A conformal image of the disc, of degree 13 and with twofold symmetry

The region is the image of |z| < 1 under f = z + z³/3 + z⁵/10 + z⁷/28 + z⁹/36 + z¹¹/44 + z¹³/52. Bound the lowest eigenvalue λ of the continuum −∇² with a hard wall.

Bounds are rounded outwards (lower ones down, upper ones up). Gaps and percentages come from the printed bounds.

Here f′ = 1 + z² + z⁴/2 + z⁶/4 + z⁸/4 + z¹⁰/4 + z¹²/4. As (1 − z²)f′ = 1 − z⁴/2 − z⁶/4 − z¹⁴/4 has a positive real part, f is close-to-convex and so one-to-one (Kaplan). Pulled back to the disc, with z = r exp(iθ), the problem is −∇²ψ = λ|f′|²ψ. The area is π(1 + 1/3 + 1/20 + 1/112 + 1/144 + 1/176 + 1/208) ≤ 1.40970π, so with j = 2.4048255…, Faber–Krahn gives λ ≥ j²/1.40970 ≥ 4.102. The trial state 1 − r² gives λ ≤ 1/(1/6 + 1/60 + 1/840 + 1/8064 + 1/15840 + 1/27456 + 1/43680) ≤ 5.413. The torsion function solves −∇²w₁ = |f′|² term by term:

source | term of w₁ | ∫source×w₁/π
1 | (1 − r²)/4 | 0.148574
r⁴ | (1 − r⁶)/36 | 0.026165
r⁸/4 | (1 − r¹⁰)/400 | 0.002690
r¹²/16 | (1 − r¹⁴)/3136 | 0.000366
r¹⁶/16 | (1 − r¹⁸)/5184 | 0.000231
r²⁰/16 | (1 − r²²)/7744 | 0.000158
r²⁴/16 | (1 − r²⁶)/10816 | 0.000116
2r² × cos 2θ | (r² − r⁴)/6 × cos 2θ | 0.017291
r⁶ × cos 2θ | (r² − r⁸)/60 × cos 2θ | 0.003556
r¹⁰/4 × cos 2θ | (r² − r¹²)/560 × cos 2θ | 0.000485
r¹⁴/8 × cos 2θ | (r² − r¹⁶)/2016 × cos 2θ | 0.000153
r¹⁸/8 × cos 2θ | (r² − r²⁰)/3168 × cos 2θ | 0.000105
r²²/8 × cos 2θ | (r² − r²⁴)/4576 × cos 2θ | 0.000077
r⁴ × cos 4θ | (r⁴ − r⁶)/20 × cos 4θ | 0.001167
r⁸/2 × cos 4θ | (r⁴ − r¹⁰)/168 × cos 4θ | 0.000320
r¹²/4 × cos 4θ | (r⁴ − r¹⁴)/720 × cos 4θ | 0.000101
r¹⁶/8 × cos 4θ | (r⁴ − r¹⁸)/2464 × cos 4θ | 0.000035
r²⁰/8 × cos 4θ | (r⁴ − r²²)/3744 × cos 4θ | 0.000026
r⁶/2 × cos 6θ | (r⁶ − r⁸)/56 × cos 6θ | 0.000152
r¹⁰/2 × cos 6θ | (r⁶ − r¹²)/216 × cos 6θ | 0.000097
r¹⁴/4 × cos 6θ | (r⁶ − r¹⁶)/880 × cos 6θ | 0.000034
r¹⁸/8 × cos 6θ | (r⁶ − r²⁰)/2912 × cos 6θ | 0.000012
r⁸/2 × cos 8θ | (r⁸ − r¹⁰)/72 × cos 8θ | 0.000074
r¹²/2 × cos 8θ | (r⁸ − r¹⁴)/264 × cos 8θ | 0.000052
r¹⁶/4 × cos 8θ | (r⁸ − r¹⁸)/1040 × cos 8θ | 0.000019
r¹⁰/2 × cos 10θ | (r¹⁰ − r¹²)/88 × cos 10θ | 0.000037
r¹⁴/2 × cos 10θ | (r¹⁰ − r¹⁶)/312 × cos 10θ | 0.000027
r¹²/2 × cos 12θ | (r¹² − r¹⁴)/104 × cos 12θ | 0.000013

The last column adds up to m₁ ≤ 0.20214. The disc with the same torsional rigidity πm₁ has a lower level (Kohler-Jobin), so λ ≥ j²/√(8m₁) ≥ 4.5477. Iterate −∇²wₙ₊₁ = |f′|²wₙ exactly, with mₙ = ∫|f′|²wₙ/π and m₀ = area/π. Then wₙ has the energy m₂ₙ₋₁/m₂ₙ, an upper bound, and the variance m₂ₙ₋₂/m₂ₙ − (m₂ₙ₋₁/m₂ₙ)². From below, Payne–Rayner's (∫ψ)² ≥ (4π/λ)∫ψ² gives λ²ⁿ⁺¹ ≥ 4/m₂ₙ, and Temple can use λ₂ ≥ 8.2, twice Faber–Krahn's bound (Krahn–Szegő).

n | m₂ₙ₋₁ | m₂ₙ | variance | Payne–Rayner | Temple | upper | Temple's gap/upper | time so far
1 | 0.202132 | 0.0384610 | 9.03 | 4.7026 | 2.188 | 5.256 | 58% | 9 ms
2 | 0.00757081 | 0.00150113 | 0.185 | 4.8431 | 4.984 | 5.0435 | 1.2% | 60 ms
3 | 0.000298233 | 5.92869×10⁻⁵ | 0.0155 | 4.8963 | 5.0254 | 5.03034 | 0.098% | 0.2 s

The best mixtures of the first two, three and four iterates put λ in [5.000, 5.034], [5.02821, 5.02888] and [5.028834, 5.028837]. Against the last upper bound, Faber–Krahn is 18% too low, and Kohler-Jobin 9.6%.